A one-dimensional cluster A₂BC with contact forces

The real line holds two bosons A of mass 1, one particle B of mass 2 and one particle C of mass 1. H = Σpᵢ²/2mᵢ + Σgᵢⱼδ(xᵢ − xⱼ) over six pairs (ħ = 1), where g(AA) = −3, g(AB) = −1, g(AC) = −3 and g(BC) = 1. Is A₂BC stable, and where is the bottom E of its spectrum?

Decimal bounds, including those on the margin of stability, are rounded outwards (lower ones down, upper ones up). Percentages come from the printed bounds.

A pair of reduced mass μ has the cusp exp(−κ|x|), with κ = −μg: κ(AA) = 3 × 1/2 = 3/2, κ(AB) = 1 × 2/3 = 2/3, κ(AC) = 3 × 1/2 = 3/2 and κ(BC) = −1 × 2/3 = −2/3. So A₂ is bound at −½ × 3/2 × 3 = −9/4, AB is bound at −½ × 2/3 × 1 = −1/3 and AC is bound at −½ × 3/2 × 3 = −9/4.

Hall–Post: the internal kinetic energy is the sum of the pairs' relative ones with weights (mᵢ + mⱼ)/5, and each weight divides that pair's energy. Dropping the BC repulsion leaves E ≥ −(9/4)/(2/5) − 2 × (1/3)/(3/5) − 2 × (9/4)/(2/5) = −1295/72 ≥ −17.9862.

Barta: E is at least the least Hψ/ψ of any positive ψ. The product ψ of the six cusps cancels every δ, and decays in each gap at the rate a = Σκ of the pairs spanning it. With vᵢ = −∂ᵢ ln ψ/mᵢ, the six orderings up to reflection have
ordering | a | v | Hψ/ψ = −Σ½mv² | probability, rounded to sum to 1
AABC | 11/3, 13/3, 7/3 | −11/3, −2/3, 1, 7/3 | −121/18 − 2/9 − 1 − 49/18 = −32/3 | 0.0503
AACB | 11/3, 13/3, 2/3 | −11/3, −2/3, 11/3, 1/3 | −121/18 − 2/9 − 121/18 − 1/9 = −124/9 | 0.1762
ABAC | 11/3, 3, 7/3 | −11/3, 1/3, 2/3, 7/3 | −121/18 − 1/9 − 2/9 − 49/18 = −88/9 | 0.0727
ABCA | 11/3, 3, 11/3 | −11/3, 1/3, −2/3, 11/3 | −121/18 − 1/9 − 2/9 − 121/18 = −124/9 | 0.0463
ACAB | 11/3, 3, 2/3 | −11/3, 2/3, 7/3, 1/3 | −121/18 − 2/9 − 49/18 − 1/9 = −88/9 | 0.2545
BAAC | 2/3, 3, 7/3 | −1/3, −7/3, 2/3, 7/3 | −1/9 − 49/18 − 2/9 − 49/18 = −52/9 | 0.4000
The least value, in AACB and ABCA, proves E ≥ −124/9 ≥ −13.7778. The probabilities go as 1/Πa, and averaging with their unrounded values gives E ≤ −35840/3933 ≤ −9.1126.

The v need not be a gradient. Squaring ∂ᵢ + mᵢvᵢ proves E ≥ −max Σ½mv² whenever the separation speeds of two neighbours, before and after their exchange, add up to at least −2g: 6 for AA, 2 for AB, 6 for AC and −2 for BC. The optimum rounds to this, with v reversed and negated in mirror images.
ordering | v | Σ½mv²
AABC | −3.61, −0.61, 1.2, 1.82 | 9.7983
AACB | −3.28, −0.28, 2.93, 0.31 | 9.80695
ABAC | −3.4, 0.14, 0.33, 2.81 | 9.8021
ABCA | −3.2, 0.42, −0.58, 2.94 | 9.7864
ACAB | −3.54, −0.4, 2.39, 0.77 | 9.79475
BAAC | −0.85, −2.39, 0.61, 3.47 | 9.78505
In AACB, for instance, AA has 2 × 3 = 6, AC has 3.21 + 2.79 = 6 with ACAB and CB has −2.62 + 0.62 = −2 with AABC. Hence E ≥ −9.80695.

For an upper bound, let the rate in a gap depend freely on the two groups that it separates: a = 3.5 for A–ABC, 1.1 for B–A₂C, 3 for C–A₂B, 4.1 for A₂–BC and 3.5 for AB–AC.
ordering | probability | v | Σ½mv² | contacts Σga
AABC | 0.0780 | −3.5, −0.6, 0.55, 3 | 11.11 | −10.5 − 4.1 + 3 = −11.6
AACB | 0.2127 | −3.5, −0.6, 3, 0.55 | 11.11 | −10.5 − 12.3 + 1.1 = −21.7
ABAC | 0.0913 | −3.5, 0, 0.5, 3 | 10.75 | −3.5 − 3.5 − 9 = −16
ABCA | 0.0783 | −3.5, 0, 0, 3.5 | 12.25 | −3.5 + 3.5 − 10.5 = −10.5
ACAB | 0.2491 | −3.5, 0, 2.4, 0.55 | 9.308 | −10.5 − 10.5 − 1.1 = −22.1
BAAC | 0.2906 | −0.55, −2.4, 0.5, 3 | 7.808 | −1.1 − 10.5 − 9 = −20.6
The unrounded entries give E ≤ −9.5380, and sums of 3, 8 and 24 such functions, with identical particles told apart and then symmetrized, give −9.5847, −9.6191 and −9.6241 (1.4 s).

Against E ≤ −9.6241, relative gaps are 87% for Hall–Post, 43% for Barta and 1.8% for the unrounded v, whose bound is −9.7958 (20 ms). Dropping the BC repulsion lowers that to −10.597. Uncertified, the optimum's multipliers (and the trial state) give probability 0.227 (0.263) to BAAC, 0.222 (0.242) to ACAB and 0.247 (0.220) to AACB, the trial state's three likeliest orderings, while ⟨δ⟩ is 2.04 (2.02) for AA, 1.08 (0.98) for AB, 1.98 (1.99) for AC and 0.56 (0.70) for BC.

The same bound on the fragments gives thresholds of −9 for B + A₂C, at least −3.5539 for C + A₂B, −31/12 for AB + AC, at least −2.4092 for A + ABC and −9/4 for A₂ + BC. So A₂BC is stable, by at least 0.6241 and at most 0.7958, against B + A₂C.